Is there a gap in a four-state chain with the moves 11 ↔ 20, 12 ↔ 30 and 23 ↔ 32?

Each site of an infinite chain has the states |0⟩, |1⟩, |2⟩, |3⟩, and H = Σhᵢ, where hᵢ acts on 2 consecutive sites as P₁ + P₂ + P₃, with orthogonal projectors on
P₁: |11⟩ − |20⟩
P₂: 2|12⟩ − 3|30⟩
P₃: 2|23⟩ − |32⟩
Bound Δ, the infimum of the positive spectrum over all finite defects and domain walls between zero-energy states.

All bounds are rounded outwards (lower ones down, upper ones up). The percentage after “at least” comes from the printed bounds, and is rounded down.

The moves conserve the count N(1) + 2N(2) + 3N(3). Up to period 3, the repeating patterns on which no term acts are 0, 2, 3, 01, 13, 001, 021, 031 and 133.

Upper bounds. H maps a finite defect in such patterns only to other shapes and positions of it, and any positive level among these is at least Δ. A search of hundreds of defects for low levels gave these examples:
- …000 21 222…, …000 230 222…, …000 320 222…, …000 311 222… and …000 3130 222… form a closed class, which stays in place. On it 130H = [[40,−60,0,0,0], [−60,194,−52,0,0], [0,−52,91,−65,0], [0,0,−65,105,−60], [0,0,0,−60,90]]. Here there is 1 zero mode, and the next level is at most 0.1737, a root of 1690x⁴ − 6760x³ + 8775x² − 4030x + 469.
- …000 31 1313…, …000 320 3131…, …000 230 3131…, …000 212 3131… and …000 2132 1313… form a closed class, which stays in place. On it 130H = [[65,−65,0,0,0], [−65,91,−52,0,0], [0,−52,194,−60,0], [0,0,−60,144,−52], [0,0,0,−52,26]]. Here there is 1 zero mode, and the next level is at most 0.06632, a root of 650x⁴ − 2600x³ + 3315x² − 1430x + 81.
- …000 22133 000… belongs to a closed class of 22 shapes, which stays in place. Here there is 1 zero mode, and the next level is at most 0.01739.
- …222 1333 000… reaches more than 1000 shapes. Keeping 3, 10, 40, 200, 1000 of them, always adding the narrowest neighbour (widths up to 6, 6, 14, 54, 254), and minimizing ⟨H²⟩/⟨H⟩, which ignores zero modes, gives Δ ≤ 0.365, 0.0576, 0.00506, 0.00506, 0.00506.

On 3 sites, h₁+h₂ splits the strings on which it acts into connected classes:
011 020 (and 9 more with this spectrum): [[1,−1], [−1,1]]/2, eigenvalues 0, 1
111 120 201 300: [[26,−13,−13,0], [−13,21,0,−12], [−13,0,13,0], [0,−12,0,18]]/26, characteristic polynomial x(x − 1)(52x² − 104x + 31), eigenvalues 0, (26 − √273)/26, 1, (26 + √273)/26
112 130 202: [[21,−12,−13], [−12,18,0], [−13,0,13]]/26, characteristic polynomial x(13x² − 26x + 11), eigenvalues 0, (13 − √26)/13, (13 + √26)/13
123 132 303: [[72,−26,−30], [−26,13,0], [−30,0,45]]/65, characteristic polynomial x(65x² − 130x + 49), eigenvalues 0, (65 − 4√65)/65, (65 + 4√65)/65
212 230 311 320: [[40,−60,0,0], [−60,194,0,−52], [0,0,65,−65], [0,−52,−65,91]]/130, characteristic polynomial x(x − 1)(26x² − 52x + 9), eigenvalues 0, (26 − √442)/26, 1, (26 + √442)/26
223 232 322 (and 1 more with this spectrum): [[4,−2,0], [−2,5,−2], [0,−2,1]]/5, eigenvalues 0, 3/5, 7/5

Lower bounds. Let εₘ be the least nonzero level of m consecutive terms with open ends. Terms more than 1 apart commute, so their products are ≥ 0, and ‖h‖ ≤ 1. Squaring the block and adding its translates, as Knabe did, then gives Δ ≥ (mεₘ − 1)/(m − 1), which no length below makes positive. A semidefinite program also looks for a γ for which H² − γH splits into positive m-term pieces and positive distant products, so Δ ≥ γ.
m | largest matrix | εₘ ≥ | in the class of | unknowns in the program | γ | seconds
2 | 4 | 0.1913 | 212 | 3 | fails (≈ −0.30) | 0.02
3 | 7 | 0.0663 | 2123 | 34 | fails (≈ −0.076) | 0.06
4 | 13 | 0.0349 | 22123 | 279 | fails (≈ −0.038) | 0.3
5 | 24 | 0.0133 | 221233 | 2019 | fails (≈ −0.012) | 3
6 | 44 | 0.00768 | 2221233 | – | not run | 0.6

So Δ ≤ 0.00506, and none of these lower bounds is positive. The level ε₆ exceeds Δ by at least 51%.